6 particles with the Yukawa repulsion exp(−2r)/r in a periodic 3D cell

6 identical classical particles lie in a periodic cell of volume 6, which is a 1 : 1 : 2 box. They and their images interact by v(r) = exp(−2r)/r. Enclose e₀, the least value of the energy per particle e.

Bounds, including those on the frustration, are rounded outwards (lower ones down, upper ones up). Gaps come from the printed bounds.

The edges are 1.442, 1.442, 2.884, and the wave exp(2πik·x) with indices (n₁ n₂ n₃) has k² = q/8.32, where q = 4n₁² + 4n₂² + n₃². Take Ewald's split v = s + w with s = ∫ exp(−τr²) exp(−1/τ) dτ/√(πτ) over τ > π, and let a hat denote the Fourier transform. Then e = b + ½ Σ s(r) + ½ Σ m ŵ(k). The first sum is over a particle's partners and images, averaged over particles, and the second over k ≠ 0, with m = |Σ exp(2πik·x)|²/36. The constant is b = [ŵ(0) − w(0)]/2 = 0.84012. Both sums are nonnegative, and a particle's own images give 0.000314, so e₀ ≥ 0.8404.

A Bravais lattice fits if its reciprocal basis has integer indices with determinant ±6. The best found are:
basis | q | first three r (partners) | ½ Σ s | ½ Σ m ŵ | e, at most
(1 1 1) (0 0 3) (1 −1 1) | 9, 9, 9 | 1.02 (4), 1.075 (2), 1.226 (4) | 0.0244 | 0.0234 | 0.8880
(1 −1 0) (1 1 0) (1 0 3) | 8, 8, 13 | 0.962 (2), 1.127 (8), 1.442 (4) | 0.02606 | 0.02591 | 0.8921
(1 1 0) (1 −1 −1) (0 0 3) | 8, 9, 9 | 1.02 (6), 1.178 (2), 1.442 (8) | 0.0268 | 0.0261 | 0.8931
(1 0 2) (1 −1 −1) (1 1 −1) | 8, 9, 9 | 0.991 (4), 1.075 (2), 1.294 (4) | 0.02745 | 0.02622 | 0.8938
None of 304 numerical descents beats the first.

Following Delsarte and Yudin, move a function g(x) = Σ g_k cos(2πk·x)/6 from the first sum to the second. Both stay nonnegative if g lies below s summed over images and g_k ≥ −ŵ(k), and the bound rises by [g₀ − g(0)]/2. Linear programs find g, and Taylor bounds on boxes prove the inequality. Gaps are relative to the 0.0479 between b and the upper bound. Unused waves have g_k = 0, so their ½ Σ m ŵ is dropped, which is listed for the best trial on the same scale. The relaxed (dual) optimum can give an unused wave an impossible m ≤ −0.002, and the first with k² < 5.5 is named.
q up to | waves | lower bound | gap | dropped | violated | seconds
1 | 2 | 0.8466 | 86% | 49% | m(0 0 2) = −0.60 | 0.1
5 | 16 | 0.8622 | 54% | 49% | m(1 1 3) = −0.29 | 0.1
9 | 38 | 0.8782 | 20% | 7.8% | m(1 1 3) = −0.34 | 0.09
20 | 100 | 0.8859 | 4.4% | under 0.1% | m(2 1 1) = −0.0075 | 0.2
29 | 174 | 0.8863 | 3.5% | under 0.1% | m(3 0 0) = −0.081 | 0.4
40 | 264 | 0.8863 | 3.5% | under 0.1% | m(2 0 5) = −0.0078 | 0.3
So 0.8863 ≤ e₀ ≤ 0.8880.

Some waves of the best certificate, with m averaged over those related by symmetry (uncertified; 0 means zero within the solvers' tolerance):
indices | number | q | k | ŵ | ŵ + g_k | m, relaxed | m, trial
(0 0 1) | 2 | 1 | 0.347 | 0.717 | 0.721 | 0 | 0
(0 0 2) | 2 | 4 | 0.693 | 0.0878 | 0.0699 | 0 | 0
(1 0 0) | 4 | 4 | 0.693 | 0.0878 | 0.0689 | 0 | 0
(1 0 1) | 8 | 5 | 0.775 | 0.0499 | 0.0332 | 0 | 0
(1 0 2) | 8 | 8 | 0.981 | 0.0106 | 0 | 0.081 | 0
(1 1 0) | 4 | 8 | 0.981 | 0.0106 | 0.00077 | 0 | 0
(0 0 3) | 2 | 9 | 1.040 | 0.00654 | 0 | 0.55 | 1
(1 1 1) | 8 | 9 | 1.040 | 0.00654 | 0 | 0.43 | 0.50
(1 1 2) | 8 | 12 | 1.201 | 0.00162 | 0 | 0.51 | 0.50
(1 0 3) | 8 | 13 | 1.250 | 0.00103 | 0 | 0.18 | 0
(1 1 4) | 8 | 24 | 1.698 | 9.00×10⁻⁶ | 0.00028 | 0 | 0.50
Over all waves, and from unrounded values, the trial's ½ Σ (ŵ + g_k) m is 37% of the gap, with 36% from (1 1 4), and its pairs' s − g is the rest.

The infinite fcc crystal has e = 0.88017. This cell provably frustrates it, by between 0.0061 and 0.0079 per particle.